An off-centre donor in a flat parabolic wire

The confinement has ω_x = 2. In effective atomic units and without spin, H = ½p² + 2(x − 0.5)² − 1/r. Enclose E, the lowest level with even parity under y → −y, in the 2D continuum.

Bounds, including intermediate ones, are rounded outwards (lower ones down, upper ones up). Gaps and percentages come from the printed numbers.

Expanded, H = H₀ − 1/r with H₀ = ½p² + 2x² − 2x + 0.5. Its normal modes have Ω = 2 along x, and motion along y is free. So its spectrum in the sector starts at E₀ = 1.

Dropping the harmonic terms leaves the Coulomb level n = 1/2, so E ≥ −2. Giving 0.47p² to the attraction puts its level n = 1/2 at −2/0.94. Then H₀ − 0.47p² starts at 1·√0.06 ≥ 0.244. Together, E ≥ −1.884. From above, the trial function e^(−λr) with n, abs(m) = 1/2, 0 has ⟨H⟩ = 0.5λ² − 2λ + 0.5 + 1.5/λ², and λ = 2.3 gives E ≤ −1.171.

To prove E ≥ ε, show that H − ε has no negative eigenvalue. For a share t of the kinetic energy, write H − ε = [t(p² + λ²)/2 − 1/r] + W. The bracket is diagonal in the Sturmians, which are Coulomb functions with the common exponent λ and ⟨1/r⟩ = 1. Its entries are tλn − 1, with n = radial nodes + |m| + ½, so only the first few are negative. If W ≥ 0, then W ≥ WP(PWP)⁻¹PW for any projector P (Aronszajn), and with P on a few Sturmians that leaves a finite matrix. For one function φ, with w = ⟨s, Wφ⟩ on each Sturmian s, the determinant changes sign, so that one negative eigenvalue is lifted, if ⟨φ, Wφ⟩ + Σw²/(tλn − 1) < 0. Sturmians left out of a table have w = 0.

Take t = 0.64, λ = 2.5 and ε = −1.409. Then H₀ − 0.32p² starts at 1·√0.36 ≥ 0.60000. That is at least ε + tλ²/2 = 0.591, so W ≥ 0. For the single Sturmian φ with n, abs(m) = 1/2, 0,
  Wφ = [0.45/r − 1.216 + 2x² − 2x]φ.
The table has each operator's element between s and φ at λ = 1. By scaling, w is their sum with the weights −1.216/2.5 = −0.4864, 2/2.5³ = 0.128 and −2/2.5² = −0.32, plus 0.45 for s = φ.
s (n, abs(m)) | overlap | x² | x | w | tλn − 1 | w²/(tλn − 1)
1/2, 0 | 1/2 | 3/8 | 0 | 0.2548 | −0.2 | −0.3246
3/2, 0 | −1/2 | −9/8 | 0 | 0.09920 | 1.4 | 0.007029
3/2, 1 | 0 | 0 | 3/4 | −0.2400 | 1.4 | 0.04114
5/2, 0 | 0 | 9/8 | 0 | 0.1440 | 3 | 0.006912
5/2, 1 | 0 | 0 | −√3/4 | 0.1386 | 3 | 0.006403
5/2, 2 | 0 | 5√3/8 | 0 | 0.1386 | 3 | 0.006403
7/2, 0 | 0 | −3/8 | 0 | −0.04800 | 4.6 | 5.0e-4
7/2, 2 | 0 | −√15/8 | 0 | −0.06197 | 4.6 | 8.3e-4
The last column and ⟨φ, Wφ⟩ = 0.2548 add up to −5.8e-4 < 0. That lifts the bracket's only negative entry, so E ≥ −1.409.

A mixture φ = Σ c·s does better, at t = 0.63, λ = 2.5 and ε = −1.37. Then H₀ − 0.315p² starts at 1·√0.37 ≥ 0.60827. That covers ε + tλ²/2 = 0.59875. With ⟨X⟩ for ⟨s, Xφ⟩ at λ = 2.5,
  w = ⟨s, Wφ⟩ = 0.925·n·c − 1.255⟨1⟩ + 2⟨x²⟩ − 2⟨x⟩.
s (n, abs(m)) | c | ⟨1⟩ | ⟨x²⟩ | ⟨x⟩ | w | tλn − 1 | w²/(tλn − 1)
1/2, 0 | 15 | 3.0000 | 0.36000 | 0.12000 | 3.6525 | −0.2125 | −62.780
3/2, 0 | 0 | −3.0000 | −1.0800 | −0.36000 | 2.3250 | 1.3625 | 3.9674
3/2, 1 | 1 | 0.60000 | 0.36000 | 1.8000 | −2.2455 | 1.3625 | 3.7007
5/2, 0 | 0 | 0 | 1.0800 | 0.36000 | 1.4400 | 2.9375 | 0.70591
5/2, 1 | 0 | −0.34641 | −0.62354 | −1.0392 | 1.2661 | 2.9375 | 0.54571
5/2, 2 | 0 | 0 | 1.0392 | 0.34641 | 1.3856 | 2.9375 | 0.65358
7/2, 0 | 0 | 0 | −0.36000 | −0.12000 | −0.48000 | 4.5125 | 0.0511
7/2, 1 | 0 | 0 | 0.44091 | 0 | 0.88182 | 4.5125 | 0.172
7/2, 2 | 0 | 0 | −0.46476 | −0.15492 | −0.61968 | 4.5125 | 0.0851
7/2, 3 | 0 | 0 | 0.26563 | 0 | 0.53126 | 4.5125 | 0.0625
9/2, 1 | 0 | 0 | −0.11384 | 0 | −0.22768 | 6.0875 | 0.00852
9/2, 3 | 0 | 0 | −0.10040 | 0 | −0.20080 | 6.0875 | 0.00662
Here Σ cw = 52.54 and the last column sums to −52.82. Their total is negative, so E ≥ −1.37.

Now P takes all Sturmians with n ≤ N. The upper bound is Rayleigh–Ritz's in the same shells, with its own λ, and both are checked in interval arithmetic.
N | functions | λ | t | lower | upper | gap/binding | seconds, given λ
1/2 | 1 | 2.7 | 0.56 | −1.402 | −1.17 | 0.099 | 0.02
3/2 | 3 | 2.1 | 0.81 | −1.355 | −1.314 | 0.018 | 0.02
5/2 | 6 | 3 | 0.46 | −1.3486 | −1.3348 | 0.0059 | 0.03
9/2 | 15 | 2.5 | 0.62 | −1.34293 | −1.34196 | 4.1e-4 | 0.03
13/2 | 28 | 2.5 | 0.62 | −1.342515 | −1.342423 | 3.9e-5 | 0.02
19/2 | 55 | 4 | 0.27 | −1.3424579 | −1.3424557 | 9.4e-7 | 0.02
The binding energy obeys 2.3424557 ≤ E₀ − E ≤ 2.3424579, and relative gaps use its lower end. The earlier lower bounds fall short of the best upper one by 28% (free atom), 23% (shared kinetic energy), 2.8% (one-function projection) and 1.2% (mixture). For a host like GaAs (mass 0.067, permittivity 12.5) the energy unit is 11.7 meV, so this level lies about 27.4 meV below E₀.

Perturbation theory from −2 adds 0.875 at first order, and −159/1024 (|m| = 0), −21/64 (|m| = 1) and −85/1024 (|m| = 2) at second order. Its total, −1.691, is below the best lower bound by 15% of the binding energy.

Keeping only the lowest angular momenta, at N = 13/2 and the same λ, with t searched afresh:
max abs(m) | its weight in ψ at N = 19/2 (uncertified) | lower | upper
0 | 0.9645 | −1.365 | −1.19
1 | 0.0328 | −1.3451 | −1.332
2 | 0.0020 | −1.34324 | −1.3385
3 | 6.4e-4 | −1.342546 | −1.34220
4 | 1.2e-5 | −1.342544 | −1.34224

The best Ritz function's moments (uncertified), with the first trial's in brackets, are ⟨1/r⟩ ≈ 4.12 (4.60), ⟨x²⟩ ≈ 0.155 (0.142), ⟨y²⟩ ≈ 0.178 (0.142) and ⟨x⟩ ≈ 0.133 (0).

Other levels, bounded the same way:
sector | level | lower | upper | level − E ≥ | ≤
odd in y | 1 | 0.6517 | 0.6518 | 1.9941 | 1.9943

The sector's lowest level of H + gx is concave in g, and its slope is the mean ⟨x⟩. So the chords between lower bounds at ±g and E ≤ −1.3424557 enclose that mean.
g | lower at g | lower at −g | mean ≥ | ≤
0.6 | −1.2766510 | −1.4386628 | 0.109 | 0.161
0.06 | −1.3346184 | −1.3505981 | 0.1306 | 0.1358
0.006 | −1.3416605 | −1.3432583 | 0.1325 | 0.1338